The first electron miniband of a nonpolar ZnO/MgZnO superlattice with four layers in 8.7 nm

At zero in-plane momentum, an electron's envelope u(z) has H = −(d/dz) p (d/dz) + V, with p = (38.1/m) meV nm² for a relative mass m. These model layers repeat without end:

layer | material | d (nm) | V (meV) | m
1 | Mg0.3Zn0.7O | 1.2 | 420 | 0.3
2 | ZnO | 3 | 0 | 0.24
3 | Mg0.3Zn0.7O | 0.5 | 420 | 0.3
4 | ZnO | 4 | 0 | 0.24

Enclose miniband 1 for all Bloch vectors, in meV.

All bounds are rounded outwards (lower ones down, upper ones up). Widths, gaps and percentages come from the printed bounds.

A free (Neumann) cut lets u jump, so it can only lower the levels. A hard (Dirichlet) one forces u = 0, and can only raise them. Neither leaves any dependence on the Bloch vector. Cutting all four interfaces leaves boxes with levels V + p(jπ/d)², from j = 0 if free and j = 1 if hard. Here p ≈ 127.0, 158.75, 127.0, 158.75 and pπ²/d² ≈ 870.4, 174.1, 5014, 97.92. Rounded outwards, the free levels start 0, 0 and the hard ones 98, 175.

Cutting through the middles of layers 1 and 3 leaves two wells.

between layers | lowest free levels ≥ | lowest hard levels ≤
1 and 3 | 56.3 | 106.4
3 and 1 | 39.2, 169.5 | 67.0, 268.2

Sorted, these put miniband 1 in [39.2, 67.0] and miniband 2 above 56.3, which doesn't separate them.

Each level is certified by a count. A layer's solution with end values u and w gives ⟨H − E⟩ = a(u² + w²) − 2buw, where q = √(|E − V|/p), a = pq cot qd and b = pq/sin qd (hyperbolic if E < V). Adding these forms gives an exact Schur complement, a cyclic matrix in which neighbouring interfaces couple by −b (the last by +b if u is antiperiodic). So the levels below E number Σ ⌊qd/π⌋, over layers with E > V, plus that matrix's negative pivots (Wittrick–Williams).

By Floquet theory the bottom of miniband 1 is the first periodic level. At E = 44.3, with p and q unrounded in the later columns:

layer | E − V | q | qd | a | b
1 | −375.7 | 1.7200 | 2.064 | 225.59 | 56.37
2 | 44.3 | 0.5283 | 1.585 | −1.17 | 83.87
3 | −375.7 | 1.7200 | 0.860 | 313.73 | 225.20
4 | 44.3 | 0.5283 | 2.113 | −50.52 | 97.90

From the interface before layer 1, the diagonal is 175.07, 224.42, 312.56, 263.21 and the corner entry −97.90. These rounded entries have pivots 175, 206, 278, 0.20, of the same signs as the exact ones, so the count is 0 + 0 = 0 and the bottom is above 44.3.

The top of miniband 1 is the first antiperiodic level. At E = 48.7:

layer | E − V | q | qd | a | b
1 | −371.3 | 1.7099 | 2.052 | 224.444 | 56.745
2 | 48.7 | 0.5539 | 1.662 | −8.007 | 88.291
3 | −371.3 | 1.7099 | 0.855 | 313.064 | 225.508
4 | 48.7 | 0.5539 | 2.215 | −66.108 | 110.006

From the interface before layer 1, the diagonal is 158.336, 216.437, 305.057, 246.956 and the corner entry 110.006. These rounded entries have pivots 158, 196, 265, −0.091, of the same signs as the exact ones, so the count is 0 + 1 = 1 and the top is below 48.7.

Bisecting on the same count gives the levels for each choice of cut:

cut at | bottom ≥ | top ≤ | excess over the last row's width | time
every interface | 0 | 98 | 2132% | –
every barrier | 39.2 | 67.0 | 533% | 0.1 s
middle of layer 1 only | 43.89 | 49.37 | 25% | 59 ms on average
middle of layer 2 only | 42.23 | 51.56 | 113% | –
middle of layer 3 only | 41.0 | 62.1 | 381% | –
middle of layer 4 only | 41.8 | 73.6 | 624% | –
no cut | 44.31 | 48.70 | – | 40 ms

The free cut in layer 3 loses about 3.3 at the bottom. Adding γu² just after it and subtracting γu² just before it changes nothing in the uncut crystal, but makes the bound 43.20 at γ = 21, 44.31 at γ = 42 and 32.56 at γ = 84 meV nm. These γ are chosen from the uncut crystal's edge state, as about half, once and twice its p(du/dz)/u ≈ 42.1 there.

With no cut, the bottom is also at most 44.32 and the top at least 48.69, so the width lies in [4.37, 4.39]. Miniband 2 starts in [78.47, 78.48], so the gap above lies in [29.77, 29.79].